Combining N-representability conditions on a budget: 5 electrons in 6 orbitals of BeAl at 3.40 Å

BeAl, with its nuclei 3.40 Å apart along z. We keep 5 electrons in 6 localized ROHF/cc-pVDZ orbitals of the doublet, and freeze the other 12. Filled in the mean field: 1 = s(Al), 2 = s(Be). Half filled: 3 = px(Al). Empty: 4 = py(Be), 5 = px(Be), 6 = pz(Al).

H = Σ h_pq E_pq + ½ Σ (pq|rs)(E_pq E_rs − δ_qr E_ps), where E_pq = a_p†a_q + b_p†b_q, and a and b annihilate up and down electrons. Our bounds are for this finite model, defined by these rounded integrals, with h_pq = h_qp, (pq|rs) = (qp|rs) = (rs|pq) and all others zero. All energies are in millihartree.
h11 = −1321, h22 = −1126, h33 = −1037, h44 = −958, h55 = −955, h66 = −1069, h12 = −43, h16 = 74, h26 = 28
(11|11) = 349, (11|22) = 158, (11|33) = 294, (11|44) = 148, (11|55) = 153, (11|66) = 318, (22|22) = 340, (22|33) = 153, (22|44) = 340, (22|55) = 335, (22|66) = 172, (33|33) = 280, (33|44) = 144, (33|55) = 151, (33|66) = 264, (44|44) = 367, (44|55) = 324, (44|66) = 161, (55|55) = 357, (55|66) = 164, (66|66) = 316
(12|12) = 4, (13|13) = 60, (15|15) = 3, (16|16) = 68, (23|23) = 3, (24|24) = 72, (25|25) = 70, (26|26) = 14, (34|34) = 1, (35|35) = 9, (36|36) = 16, (45|45) = 19, (46|46) = 4, (56|56) = 4
(11|12) = 4, (11|16) = −4, (11|26) = −28, (11|35) = −26, (22|12) = 4, (22|16) = −33, (22|26) = 35, (22|35) = 26, (33|12) = 4, (33|16) = −7, (33|26) = −20, (33|35) = −23, (44|12) = 2, (44|16) = −30, (44|26) = 38, (44|35) = 26, (55|12) = 2, (55|16) = −28, (55|26) = 37, (55|35) = 29, (66|12) = 6, (66|16) = −2, (66|26) = −25, (66|35) = −18
(12|16) = −12, (12|26) = −2, (12|35) = 1, (13|15) = −11, (13|23) = 2, (13|25) = 8, (13|36) = −3, (13|56) = −1, (14|24) = −2, (14|46) = −1, (15|25) = −3, (15|36) = −1, (16|35) = −6, (23|25) = 11, (23|36) = −4, (23|56) = 3, (24|46) = 15, (25|36) = −2, (25|56) = 16, (26|35) = 8, (34|45) = 3, (36|56) = −2

What is the best lower bound on the energy E of the lowest doublet that we can find, if the conditions that we add to P, Q and G may cost 2000 in all? The variational 2-RDM (two-electron reduced density matrix) lower bound, or bootstrap, is a semidefinite program. Its unknowns are the one- and two-body moments (expectation values), and it minimizes ⟨H⟩ under conditions that the true state meets. The moments that it finds, the minimizer, need not be those of any state. They can be taken real, and averaged over spin rotations and the changes of orbitals' signs that leave H unchanged. For an open shell, averaging over rotations makes the program smaller but the bound weaker. We start with the sum rules ⟨N⟩ = 5, ⟨E_pq N⟩ = 5⟨E_pq⟩ and ⟨S²⟩ = ¾, and with ⟨O†O⟩ ≥ 0 for every O that removes two electrons (the P condition), adds two (Q) or moves one (G).

For orbital 1, say, α1 = a1†a1, β1 = b1†b1, α1′ = 1 − α1, n1 = E11, m1 = 2 − n1, S1 is its spin, and z1, s1 and d1 project on zero, single and double occupation. A configuration lists the number of electrons in each orbital. The upper bound comes from a truncated configuration-interaction (CI) trial state, here CI in the configurations 221000, 201200, 201020, 021002, 210011, 202010, 001202, 001022, 220010, 111020, 022010 and 111200, at −3825.521. Its main configurations, with their weights rounded down, are 221000 90.6%, 201200 3.6%, 201020 3.2%, 021002 1.6%, 210011 0.44%, 202010 0.13%. We build several such states with the help of full CI, which is affordable here, and pick one with a small error. Full CI also guides the search, by showing how much is left to gain. Numbers are computed in floating point unless they are called proved. Proved bounds are rounded outwards. Unproved energies and gains can be off by 1 in their last digit, as we round them so that they add up. Working uses the printed numbers, an expectation value given without working uses the unrounded moments, and a 0 may be a small number rounded.

P, Q and G give −3833.340, which leaves a gap of 7.819. We show a few of the moments, rounded, in units of 10⁻⁴. We mostly pick ones that differ a lot from the trial state's, or that a test below depends on.
moment | meaning | trial state | minimizer
z1 | s(Al) empty | 181 | 329
m1n6 | holes in s(Al) times electrons in pz(Al) | 713 | 1262
m2n6 | holes in s(Be) times electrons in pz(Al) | 93 | 1097
n4n5 | electrons in py(Be) times electrons in px(Be) | 0 | 198
S1·S3 | spin correlation of s(Al) and px(Al) | 0 | 131
S3·S5 | spin correlation of px(Al) and px(Be) | 0 | −218
E61² | a pair from s(Al) to pz(Al) | −2637 | −3283
Against the trial state, the minimizer changes the terms of H that move no electrons by +10.69. Among the others, it saves most on moving a pair from s(Al) to pz(Al) (−4.40), then an electron from s(Be) to pz(Al) (−3.10), then a pair from s(Be) to pz(Al) (−2.14).

Erdahl's T1 condition is ⟨O†O + OO†⟩ ≥ 0 for any sum O of products of three annihilators. The three-body terms cancel. T2 is like T1, but for products of a creator followed by two annihilators. The negative eigenvalues of the whole T1 matrix, over spin orbitals, add up to −3721 in those units, with most weight on products of the orbitals 126 (29%), 136 (18%), 245 (8%) and 226 (7%). Those of T2 add up to −18392, led by 5†16 (7%), 5†26 (4%), 2†25 (4%) and 6†26 (3%).

To find the numbered tests, we scan thousands of simple inequalities at the minimizer, and pick a few that it breaks, favouring short ones with a large estimated gain.

(1) An orbital that is empty or doubly occupied acts as a spin ½ (Anderson's pseudospin), which adding a pair flips. W = ¼[(n4 − 1)(n5 − 1) + (E45² + E54²)] is a product of the pseudospins of py(Be) and px(Be). It is ¼ or −¾ if neither is singly occupied, and otherwise 0. So W ≤ ¼(1 − s5).
⟨¼(1 − s5) − W⟩ = ⟨¼ n4 + ½ d5 − ¼ n4n5 − ½ E54²⟩ = ¼(865) + ½(346) − ¼(198) − ½(765) ≈ −43, which is impossible. The trial state gives 0.6.

(2) X = β1′ + β3 − α1′ takes integer values, so X(X − 1) ≥ 0.
⟨½X(X − 1)⟩ = ⟨α1′ − α1′β1′ − α1′β3 + β1′β3⟩ = 336 − 329 − 222 + 135 = −80, which is impossible. The trial state gives 3.6.

(3) While s(Al) holds one electron, the other orbitals have spin 0 or 1, to make ½ in all. Then S1·S = ½(S² + S1² − (S − S1)²) is ¾ or −¼. So S1·S ≤ ¾ s1.
⟨S1·S⟩ = ⟨¾ s1 + S1·S2 + S1·S3 + S1·S4 + S1·S5 + S1·S6⟩ = ¾(14) + (−5) + 131 + (−2) + (−4) + 0 = 130.5
⟨¾ s1 − S1·S⟩ = ¾(14) − 130.5 = −120, which is impossible. The trial state gives 5.3.

(4) X = β3 + α6 − α1′ takes integer values, so X(X − 1) ≥ 0.
⟨½X(X − 1)⟩ = ⟨α1′ − α1′β3 − α1′α6 + β3α6⟩ = 336 − 222 − 316 + 107 = −95, which is impossible. The trial state gives 1.8.

Braces limit O to some orbitals. Three sets in braces give the orbitals for each of O's three factors. Doublet or quartet limits O to that spin. We can ask that a few orbitals have a positive reduced density matrix, with only the electron numbers and spins that the other orbitals can complete. Its higher moments are new unknowns, shared with any other condition on those orbitals.
A condition's cost is its number of Lagrange multipliers: one for an equation or inequality, and r(r + 1)/2 for each spin block with r rows, which makes 2034 for P, Q and G. Its least eigenvalue is that of its matrix at the current minimizer, in the moments' units, with a row for each distinct product of operators. Its gain is the rise in the bound when we add it and solve again. A density matrix has a row for each allowed state. Higher moments are chosen to make the least eigenvalue as large as possible, even where kept conditions share them.
These are the candidates, each tried on its own. Some come from the tests. The others are of types drawn at random, with any orbitals picked from many choices for a large estimated gain, at this minimizer or at the one with another candidate added.
condition | cost | least eigenvalue | gain
(a) (2) alone | 1 | – | 0.762
(b) density matrix of {4,5} | 15 | −21 | 0.120
(c) T1 on {2,4,5,6} | 220 | −110 | 0.577
(d) quartet T2 on {2,3,5,6} | 300 | −149 | 1.213
(e) density matrices of {1,2,3}, {1,3,5} and {1,3,6} | 312 | −19 | 2.336
(f) T2 on {1,2,6}†{3,5}{1,2,3} | 681 | −187 | 2.306
(g) density matrix of {2,3,5,6} | 846 | −8.5 | 2.495
(h) T1 on {1,2,3,5,6} | 875 | −232 | 4.330

Do the gains add? We try some pairs.
conditions | cost | sum of their gains | gain together
(a) and (d) | 301 | 1.975 | 1.884
(a) and (f) | 682 | 3.068 | 2.306
(b) and (c) | 235 | 0.697 | 0.578
(b) and (d) | 315 | 1.333 | 1.309
(b) and (f) | 696 | 2.426 | 2.321
(b) and (g) | 861 | 2.615 | 2.552
(c) and (f) | 901 | 2.883 | 2.666
(c) and (h) | 1095 | 4.907 | 4.497
(d) and (e) | 612 | 3.549 | 3.232
(d) and (f) | 981 | 3.519 | 2.864
(d) and (g) | 1146 | 3.708 | 2.495
(e) and (g) | 1158 | 4.831 | 4.314
Of these pairs, (d) and (g) overlap most, by 1.213. No pair gains much more than its parts.

These are all the combinations that fit the budget and leave no room for another candidate.
conditions | cost | sum of their gains | gain together
(a), (b), (c), (d), (e) and (f) | 1529 | 7.314 | 3.988
(a), (b), (c), (d), (e) and (g) | 1694 | 7.503 | 4.608
(a), (b), (c), (d), (e) and (h) | 1723 | 9.338 | 5.063
(a), (b), (c), (f) and (g) | 1763 | 6.260 | 4.411
(a), (b), (c), (f) and (h) | 1792 | 8.095 | 4.809
(a), (b), (c), (g) and (h) | 1957 | 8.284 | 5.491
(a), (b), (d), (f) and (g) | 1843 | 6.896 | 4.067
(a), (b), (d), (f) and (h) | 1872 | 8.731 | 4.832
(a), (b), (e), (f) and (g) | 1855 | 8.019 | 4.698
(a), (b), (e), (f) and (h) | 1884 | 9.854 | 4.626
We keep (a), (b), (c), (g) and (h). Adding up the separate gains would have chosen (a), (b), (e), (f) and (h), and lost 0.865.

The gap is now 2.328. What is still wrong with the minimizer?
moment | meaning | trial state | minimizer
m1n4 | holes in s(Al) times electrons in py(Be) | 33 | 451
m2n6 | holes in s(Be) times electrons in pz(Al) | 93 | 526
S3·S4 | spin correlation of px(Al) and py(Be) | 0 | 32
S4·S5 | spin correlation of py(Be) and px(Be) | 0 | 2
E62 | an electron from s(Be) to pz(Al) | −18 | −1
Against the trial state, the minimizer changes the terms of H that move no electrons by +4.06. Among the others, it saves most on moving an electron from s(Be) to pz(Al) (−1.48), then two electrons from s(Al) and s(Be) to px(Al) and px(Be) (−0.94), then a pair from s(Be) to pz(Al) (−0.93).

The negative eigenvalues of T1 add up to −270, led by 144 (18%), 225 (15%), 146 (11%) and 224 (9%). Those of T2 add up to −2517, led by 2†14 (9%), 4†24 (6%), 2†16 (5%) and 1†12 (5%).

(5) While py(Be) holds one electron, the other orbitals have spin 0 or 1, to make ½ in all. Then S4·S = ½(S² + S4² − (S − S4)²) is ¾ or −¼. So S4·S ≤ ¾ s4.
⟨S4·S⟩ = ⟨¾ s4 + S1·S4 + S2·S4 + S3·S4 + S4·S5 + S4·S6⟩ = ¾(9) + (−2) + 1 + 32 + 2 + (−6) ≈ 34
⟨¾ s4 − S4·S⟩ = ¾(9) − 34 = −27.25, which is impossible. The trial state gives 0.

(6) The spin of px(Al) can couple to py(Be) only while that holds one electron, and S3·S4 is −¾ in a singlet and ¼ in a triplet. So S3·S4 ≤ ¼ s4.
⟨¼ s4 − S3·S4⟩ = ¼(9) − 32 = −29.75, which is impossible. The trial state gives 0.

T2′ extends T2 by letting each of its two squares add its own single annihilators, on any of the same orbitals, to O.
Leaving out each addition in turn would lose 0.000, 0.035, 0.118, 0.957 and 1.948. So (2) could now be dropped. For comparison, P, Q and G would leave 2.903 with all of T1 at a cost of 2695, or 1.189 with all of T2′ at a cost of 30201.

For the member of the multiplet with Sz = S, which S₊ annihilates, instead of the average over rotations, P, Q and G alone would cost 5772 and leave an energy gap of 3.779.

For the conditions that we kept, the Lagrange multipliers write H as a constant plus terms with nonnegative expectation values (a sum-of-squares certificate, too long to print). Rounding them and the trial state, checking in exact arithmetic and rounding the result outwards proves −3827.849 ≤ E ≤ −3825.521.
Evaluating the certificate in the trial state shows where the remaining gap is, rounded so as to add up: 0.225 in P, 0.208 in Q, 1.070 in G, 0.160 in T1 on {2,4,5,6}, 0.127 in the density matrix of {2,3,5,6} and 0.538 in T1 on {1,2,3,5,6}. The other conditions have under 0.001 each. Full CI gives −3826.445, so 0.924 of the gap is the trial state's own error.